Electron capture from hydrogen (n = 2) into Cl¹⁶⁺ (n = 19)

An electron in ℝ³ has H = −½Δ − 17/r_A − 1/r_B in atomic units, with A and B fixed R apart. In ξ = (r_A+r_B)/R and η = (r_B−r_A)/R, the level 19wσ of ClH¹⁷⁺ has axial angular momentum m = 0, one node in ξ and 17 nodes in η, and 20xσ has one more in η (the names are those of the united atom). How close do their energies E come for 45 ≤ R ≤ 60?

Bounds are rounded outwards (lower ones down, upper ones up). Percentages and the tables' bounds on the gap come from the printed numbers.

A's n = 19 parabolic state with n₁ = 1, n₂ = 17 has E ≈ −0.4003 − 1/R − 456/(17R²) − 734.5/R³, and B's n = 2 state with n₂ = 0 has E ≈ −1/8 − 17/R + 51/R² − 102/R³. To order 1/R these uncertified curves meet at 16/(795/2888) = 58.1, and with all their terms at 51.8. Their combinations have 17 + 0 = 17 or 18 nodes in η.

With E = −2p²/R², 2r_Ar_B(H−E) is the sum of X = −∂(ξ²−1)∂ + p²(ξ²−1) − 18Rξ on ξ > 1 and Y = −∂(1−η²)∂ + p²(1−η²) − 16Rη on |η| < 1. Both levels use X's second eigenvalue α, with Y's 18th or 19th β. Those never coincide, so 19wσ and 20xσ can't cross. As α + β grows with p and vanishes at a level, the level is above a trial energy exactly when α + β > 0 there. On Laguerre and Legendre series, X and Y are diagonal plus a sum of squares. Dropping the squares beyond a cut gives exact floors under α and β, and zeroing the coefficients beyond it gives ceilings.
At R = 50.95 and p = 23.97, 19wσ has α ≤ −838.4 and β ≤ 837.7, so α + β ≤ −0.7, and 20xσ has α ≥ −838.5 and β ≥ 839.0, so α + β ≥ 0.5. In Y, 574.6(1−η²) − 815.2η crests at η = −0.71 with the value 863.7, 26.0 above 19wσ's β ≈ 837.7, so the electron has to tunnel from B to A.

At 50.95, cuts at N Laguerre and L Legendre terms give:
N | L | 19wσ | 20xσ | apart by at least | time
4 | 32 | [−0.940, −0.419] | [−0.922, −0.393] | overlap | 30 ms
4 | 35 | [−0.735, −0.441] | [−0.644, −0.412] | overlap | 30 ms
5 | 38 | [−0.535, −0.442] | [−0.496, −0.429] | overlap | 40 ms
5 | 41 | [−0.455, −0.442] | [−0.454, −0.439] | overlap | 30 ms
6 | 45 | [−0.44382, −0.44355] | [−0.44195, −0.44167] | 0.0016 | 50 ms
7 | 49 | [−0.44360, −0.44359] | [−0.44173, −0.44172] | 0.00186 | 50 ms

From 45 to 60 the two trade places. The last column has each one's probability (uncertified) of being on B's side of the crest in Y's potential.
R | 19wσ | 20xσ | gap ≤ | on B
45 | [−0.484, −0.483] | [−0.458, −0.457] | 0.027 | 0.93, 0.08
50 | [−0.4488, −0.4487] | [−0.4443, −0.4442] | 0.0046 | 0.90, 0.09
50.7 | [−0.4448, −0.4447] | [−0.4426, −0.4425] | 0.0023 | 0.68, 0.31
50.95 | [−0.443597, −0.443596] | [−0.441721, −0.441720] | 0.00188 | 0.45, 0.55
51.3 | [−0.4425, −0.4424] | [−0.4402, −0.4401] | 0.0024 | 0.15, 0.84
52 | [−0.4410, −0.4409] | [−0.4363, −0.4362] | 0.0048 | 0.02, 0.97
60 | [−0.431, −0.430] | [−0.397, −0.396] | 0.035 | <0.01, 0.94

A table says nothing between its rows, but the product RE falls as R grows, by the virial theorem. So on a stretch [x, y] the gap is at least (y × 20xσ's floor at y − x × 19wσ's ceiling at x)/y. For instance,
on [55.8, 60], (55.8×0.435 − 60×0.397)/60 ≥ 0.00755;
on [53.6, 55.8], (53.6×0.438 − 55.8×0.416)/55.8 ≥ 0.00473;
on [52.5, 53.6], (52.5×0.44 − 53.6×0.4274)/53.6 ≥ 0.00357;
on [51.09, 51.25], (51.09×0.443 − 51.25×0.4404)/51.25 ≥ 0.00121;
on [50.95, 51.09], (50.95×0.44359 − 51.09×0.44114)/51.09 ≥ 0.00123;
on [50.8, 50.95], (50.8×0.44425 − 50.95×0.44173)/50.95 ≥ 0.00121;
on [50.6, 50.8], (50.6×0.4452 − 50.8×0.4423)/50.8 ≥ 0.00114;
on [45.2, 48.2], (45.2×0.481 − 48.2×0.449)/48.2 ≥ 0.00206;
on [45, 45.2], (45×0.483 − 45.2×0.457)/45.2 ≥ 0.0238.
15 stretches prove a gap of at least 0.00100, 27 stretches (1.1 s) prove 0.00170, and 64 stretches (3.3 s) prove 0.00185. So the least gap is in [0.00185, 0.00188], which fixes it to 1.6%; its top end is 1.5% of hydrogen's n = 2 binding energy.

The slopes of the two series differ by 16/R² − 156/R³ − 1897/R⁴ = 0.00470 at R = 51.0. With that, Landau–Zener theory (no bound) gives even odds of capture in one passage at the radial speed π(0.00188)²/(2 ln 2 × 0.00470) = 0.0017.